Bounds on He₅⁸⁺ (regular pentagon, R = 1.25 bohr) carried over from other molecules

Two electrons move in the continuum around fixed nuclei: He(1), He(2), He(3), He(4) and He(5) go round a regular pentagon of side R, where R = 1.25. In atomic units Ĥ = h₁ + h₂ + 1/r₁₂, with h = −∇²/2 − 2/r_He(1) − 2/r_He(2) − 2/r_He(3) − 2/r_He(4) − 2/r_He(5). Energies omit the nuclear repulsion, 5·4/1.25 + 5·4/2.0225 ≈ 25.889. The point group is D5h, with He(1) at (1.06, 0, 0) and the others placed by symmetry. How well do certified results for other charges and sizes bound the energy E of its lowest singlet and triplet, with no new integral?

Bounds are rounded outwards (lower ones down, upper ones up), with L/κ and its weighted sum rounded down and the cost of missing charge up. Percentages come from the printed numbers.

Let another molecule have the certified lower bound L, and fit on some of these centres when enlarged κ times. Scaling gives κT − ΣZ/r + 1/r₁₂ ≥ L/κ with its charges Z, where T is the kinetic energy. Averaging over equivalent placings shares those charges out. From a library of solved molecules of comparable charge and size, a linear program picks some, with weights w that use no more repulsion than Ĥ has (Σw ≤ 1), and leave a share t = 1 − Σwκ ≥ 0 of T. If charges totalling z are missing once w is rounded down, they and tT are bounded like a hydrogenic atom, which costs z²/t for singlets and 5z²/(8t) for triplets. Then E is at least Σ wL/κ less that cost. Each row names a molecule, its charges and the centres that it is put on, and κ is the first two centres' distance here over that in the molecule (rounded up if irrational). The linear program is run with molecules of up to two, four and then five centres, and a run is left out if it closes under a tenth of the remaining gap to the direct upper bound below.

singlets of diatomics | L | κ | Z at He(1) | L/κ | w
Be₂⁶⁺ (4, 4) on He(1), He(3) | −18.805 | 2.022542/2.5 ≈ 0.80902 | 1.6 | −23.245 | 0.674
N₂¹²⁺ (7, 7) on He(1), He(3) | −57.682 | 2.022542/1.5 ≈ 1.34837 | 2.8 | −42.780 | 0.303
O₂¹⁴⁺ (8, 8) on He(1), He(3) | −79.077 | 2.022542/1 ≈ 2.02255 | 3.2 | −39.098 | 0.022
weighted sum |  | 0.99833169 | 1.9972 | −29.4897 | 0.999

With z = 5·0.0028 and t = 0.00166831, E ≥ −29.4897 − 0.1175 = −29.6072.

singlets of up to five centres | L | κ | Z at He(1) | L/κ | w
N₂¹²⁺ (7, 7) on He(1), He(3) | −57.682 | 2.022542/1.5 ≈ 1.34837 | 2.8 | −42.780 | 0.485
HeH₄⁴⁺ (2, 1, 1, 1, 1) on He(1), He(2), He(3), He(4), He(5) | −6.318 | 1.25/2 = 0.625 | 1.2 | −10.109 | 0.401
He₂H₃⁵⁺ (2, 1, 2, 1, 1) on He(1), He(2), He(3), He(4), He(5) | −9.019 | 1.25/1.5 = 5/6 | 1.4 | −10.823 | 0.112
weighted sum |  | 59875067/60000000 | 1.996 | −26.0142 | 0.998

With z = 5·0.004 and t = 124933/60000000, E ≥ −26.0142 − 0.1922 = −26.2064. From above, the library's best singlet trial function for this shape, that of He₂H₃⁵⁺ (2, 1, 2, 1, 1) on He(1), He(2), He(3), He(4), He(5), with κ = 5/6, has T ≤ 3.275, 1/r₁₂ ≤ 0.580 and Σ1/r ≥ 2.225 at He(1)/He(3), 1.522 at He(2) and 1.224 at He(4)/He(5), so E ≤ 3.275/(5/6)² + (0.580 − 4·2.225 − 2·1.522 − 4·1.224)/(5/6) ≤ −14.796.

triplets of diatomics | L | κ | Z at He(1) | L/κ | w
Be₂⁶⁺ (4, 4) on He(1), He(3) | −18.805 | 2.022542/2.5 ≈ 0.80902 | 1.6 | −23.245 | 0.708
N₂¹²⁺ (7, 7) on He(1), He(3) | −57.681 | 2.022542/1.5 ≈ 1.34837 | 2.8 | −42.779 | 0.167
O₂¹⁴⁺ (8, 8) on He(1), He(3) | −76.024 | 2.022542/1.25 ≈ 1.61804 | 3.2 | −46.986 | 0.124
weighted sum |  | 0.99860091 | 1.9972 | −29.4279 | 0.999

With z = 5·0.0028 and t = 0.00139909, E ≥ −29.4279 − 0.0876 = −29.5155.

triplets of up to five centres | L | κ | Z at He(1) | L/κ | w
O₂¹⁴⁺ (8, 8) on He(1), He(3) | −76.024 | 2.022542/1.25 ≈ 1.61804 | 3.2 | −46.986 | 0.339
O₂¹⁴⁺ (8, 8) on He(1), He(2) | −79.057 | 1.25/1 = 1.25 | 3.2 | −63.246 | 0.06
HeH₄⁴⁺ (2, 1, 1, 1, 1) on He(1), He(2), He(3), He(4), He(5) | −5.961 | 1.25/2 = 0.625 | 1.2 | −9.538 | 0.6
weighted sum |  | 0.99851556 | 1.9968 | −25.4459 | 0.999

With z = 5·0.0032 and t = 0.00148444, E ≥ −25.4459 − 0.1078 = −25.5537. From above, the library's best triplet trial function for this shape, that of He₂H₃⁵⁺ (2, 1, 2, 1, 1) on He(1), He(2), He(3), He(4), He(5), with κ = 5/6, has T ≤ 4.016, 1/r₁₂ ≤ 0.465 and Σ1/r ≥ 2.387 at He(1)/He(3), 1.419 at He(2) and 1.182 at He(4)/He(5), so E ≤ 4.016/(5/6)² + (0.465 − 4·2.387 − 2·1.419 − 4·1.182)/(5/6) ≤ −14.195.

Solving this system directly shows the losses. In brackets is each bound's distance from the direct upper bound, relative to the ionization energy (the ion's ground energy, from a separate trial function, less this level's upper bound: −8.200 + 15.519 = 7.319 for ¹A₁′, −8.200 + 14.731 = 6.531 for ³E₁′):

spin | direct enclosure | direct, without electron repulsion | carried lower bounds | carried upper bound
singlet | [−15.5192342, −15.5192074] | −16.402 (12%) | −29.6072 (192%), −26.2064 (146%) | −14.796 (9.9%)
triplet | [−14.7311302, −14.7310623] | −15.360 (9.6%) | −29.5155 (226%), −25.5537 (166%) | −14.195 (8.2%)